Cutting a 12-site piece of the triangular lattice into fragments: lower bounds in the attractive Hubbard model

The sites, with one orbital each, lie on a triangular grid:

 1   2   3   4
   5   6   7   8
 9  10  11  12

The 23 nearest-neighbour bonds are 1–2–3–4, 5–6–7–8, 9–10–11–12, 1–5, 2–5, 2–6, 3–6, 3–7, 4–7, 4–8, 5–9, 5–10, 6–10, 6–11, 7–11, 7–12 and 8–12. The Hamiltonian is H = −t Σ hᵢⱼ + U Σ nᵢ↑nᵢ↓, where hᵢⱼ = Σσ (c†ᵢσ cⱼσ + h.c.) hops along a bond. Here t = 1 and U = −4, so energies are in units of t.

We bound E₀, the lowest energy of this finite lattice model with eight electrons, using interacting pieces of at most four sites.

Bounds are rounded outwards (lower ones down, upper ones up). Gaps and percentages come from the printed numbers.

From above, the best determinant found gives −25.105 and a Lanczos vector of spin 0 over 245,025 determinants gives E₀ ≤ −26.605, with a hopping energy of −16.6. For a lower bound, put xᵢ = nᵢ − 1 and qᵢ = xᵢ²/2. Since Σxᵢ = −4, the on-site terms equal −4Σqᵢ + 8, and any multiple μ(Σxᵢ + 4) can be subtracted. If H is cut into pieces, E₀ is at least the sum of their lowest eigenvalues, each taken over all electron numbers N and spins S (Anderson's bound).

Start with the triangles. Each term is shared equally among those of the 12 pieces that contain it. Here μ = −0.6, which leaves a constant of 10.4. Like pieces share a row.

piece | how many | N, S | energy ≥
−(h₁₂ + h₁₅) − 0.5h₂₅ − 4q₁ − (4/3)q₂ − q₅ + 0.6x₁ + 0.2x₂ + 0.15x₅ | 2 | 2, 0 | −5.651
−h₂₃ − 0.5(h₂₆ + h₃₆) − (4/3)(q₂ + q₃) − (2/3)q₆ + 0.2(x₂ + x₃) + 0.1x₆ | 2 | 2, 0 | −3.870
−0.5(h₂₅ + h₂₆ + h₅₆) − (4/3)q₂ − q₅ − (2/3)q₆ + 0.2x₂ + 0.15x₅ + 0.1x₆ | 2 | 2, 0 | −3.076
−h₃₄ − 0.5(h₃₇ + h₄₇) − (4/3)q₃ − 2q₄ − (2/3)q₇ + 0.2x₃ + 0.3x₄ + 0.1x₇ | 2 | 2, 0 | −4.114
−0.5(h₃₆ + h₃₇ + h₆₇) − (4/3)q₃ − (2/3)(q₆ + q₇) + 0.2x₃ + 0.1(x₆ + x₇) | 2 | 2, 0 | −2.954
−0.5(h₄₇ + h₇₈) − h₄₈ − 2(q₄ + q₈) − (2/3)q₇ + 0.3(x₄ + x₈) + 0.1x₇ | 2 | 2, 0 | −4.354

So E₀ ≥ 10.4 − 2×5.651 − 2×3.870 − 2×3.076 − 2×4.114 − 2×2.954 − 2×4.354 = −37.638. The pieces' ground states disagree: ⟨h₂₅⟩ is 1.15 in {2, 5, 6} but 1.38 in {1, 2, 5} (the symmetry-averaged trial state has 0.76), and ⟨q₆⟩ is 0.313 in {3, 6, 7} but 0.357 in {6, 10, 11} (the trial state has 0.356). Moving a little of a term to the piece where it contributes the higher energy raises the sum.

The next table tunes the shares, then adds a free-electron piece that spans the whole graph (its minimum is −Σ|one-electron levels|), and then lets overlapping pieces trade terms Sᵢ·Sⱼ, xᵢxⱼ and longer hops that cancel in the sum. Each entry has its own tuned μ.

pieces | how many | sites in each | equal | tuned | free piece | trades | gap/hopping energy | seconds
bonds | 23 | 2 | −43.97 | −41.63 | −32.76 | −32.76 | 37% | 1.8
connected triples | 51 | 3 | −39.59 | −37.37 | −31.69 | −30.32 | 22% | 18
triangles | 12 | 3 | −37.64 | −37.40 | −31.80 | −31.80 | 31% | 1.2
connected sets of four | 107 | 4 | −36.31 | −31.33 | −30.25 | −29.25 | 16% | 130
fused triangles (joined in pairs where they share a bond) | 13 | 4 | −32.59 | −31.46 | −30.33 | −29.79 | 19% | 2.6

For the connected sets of four, the three steps remove 51%, 11% and 10% of the equal shares' gap.

Here is a whole certificate on the fused triangles, with the shares from the column “free piece” rounded. Here μ = −0.25, which leaves a constant of 9. One piece is left with no terms. Copies are images under the symmetry (1↔9, 2↔10, 3↔11, 4↔12). A piece's slack is its mean in the symmetry-averaged trial state less its bound.

piece | copies | N, S | energy ≥ | slack
−0.65h₁₂ − 0.6h₁₅ − 0.3(h₂₅ + h₂₆) − 0.2h₅₆ − 4q₁ − 2.35q₂ − 2.05q₅ + 0.1q₆ + 0.1x₁ − 0.05(x₂ + x₅) | 2 | 2, 0 | −5.127 | 0.399
−0.2h₂₃ − 0.15h₂₅ − 0.1(h₂₆ + h₃₆) − 0.05h₅₆ − 1.25q₂ − 0.65q₃ + 0.05q₅ − 0.45q₆ − 0.05x₆ | 2 | 4, 0 | −1.435 | 0.189
−0.25h₂₃ − 0.1(h₂₆ + h₆₇) − 0.2(h₃₆ + h₃₇) − 0.4q₂ − 1.95q₃ − 1.1q₆ + 0.05q₇ − 0.05x₆ | 2 | 4, 0 | −2.072 | 0.272
−0.05(h₃₄ + h₃₆ + h₃₇) − 0.35q₃ − 0.05q₄ − 0.1(q₆ + q₇) | 2 | tie, 2 to 6 electrons | −0.384 | 0.062
−0.5(h₃₄ + h₄₈) − 0.2(h₃₇ + h₇₈) − 0.3h₄₇ − 0.95q₃ − 3.55q₄ − 1.25q₇ − 0.75q₈ + 0.1x₄ − 0.1x₇ + 0.05x₈ | 2 | 2, 0 | −4.067 | 0.337
−0.1(h₃₆ + h₆,₁₁) − 0.05h₆₇ − 0.1(q₃ + q₇ + q₁₁) − 0.9q₆ | 1 | tie, 2 to 6 electrons | −0.726 | 0.129
−0.2(h₄₇ + h₇₈ + h₇,₁₂) − 0.3(h₄₈ + h₈,₁₂) − 0.4(q₄ + q₁₂) − 1.3q₇ − 2.5q₈ − 0.05x₇ | 1 | 4, 0 | −2.842 | 0.222
−0.35(h₁₂ + h₉,₁₀) − 0.4(h₁₅ + h₅₉ + h₇₈) − 0.55(h₂₃ + h₂₅ + h₃₆ + h₃₇ + h₅,₁₀ + h₆,₁₁ + h₇,₁₁ + h₁₀,₁₁) − 0.5(h₂₆ + h₄₇ + h₅₆ + h₆,₁₀ + h₇,₁₂) − 0.45(h₃₄ + h₁₁,₁₂) − 0.2(h₄₈ + h₈,₁₂) − 0.75h₆₇ + 0.15(x₁ + x₄ + x₈ + x₉ + x₁₂) + 0.3(x₂ + x₁₀) + 0.25(x₃ + x₁₁) + 0.35x₅ + 0.45x₆ + 0.5x₇ | 1 | free | −9.792 | 1.055

So E₀ ≥ 9 − 2×5.127 − 2×1.435 − 2×2.072 − 2×0.384 − 2×4.067 − 0.726 − 2.842 − 9.792 = −30.530. The slacks of all copies add up to 3.924, which is this certificate's gap up to rounding, and 27% of that lies in the free piece. The best entry in the table of all the cuts gives −29.25 ≤ E₀ ≤ −26.605.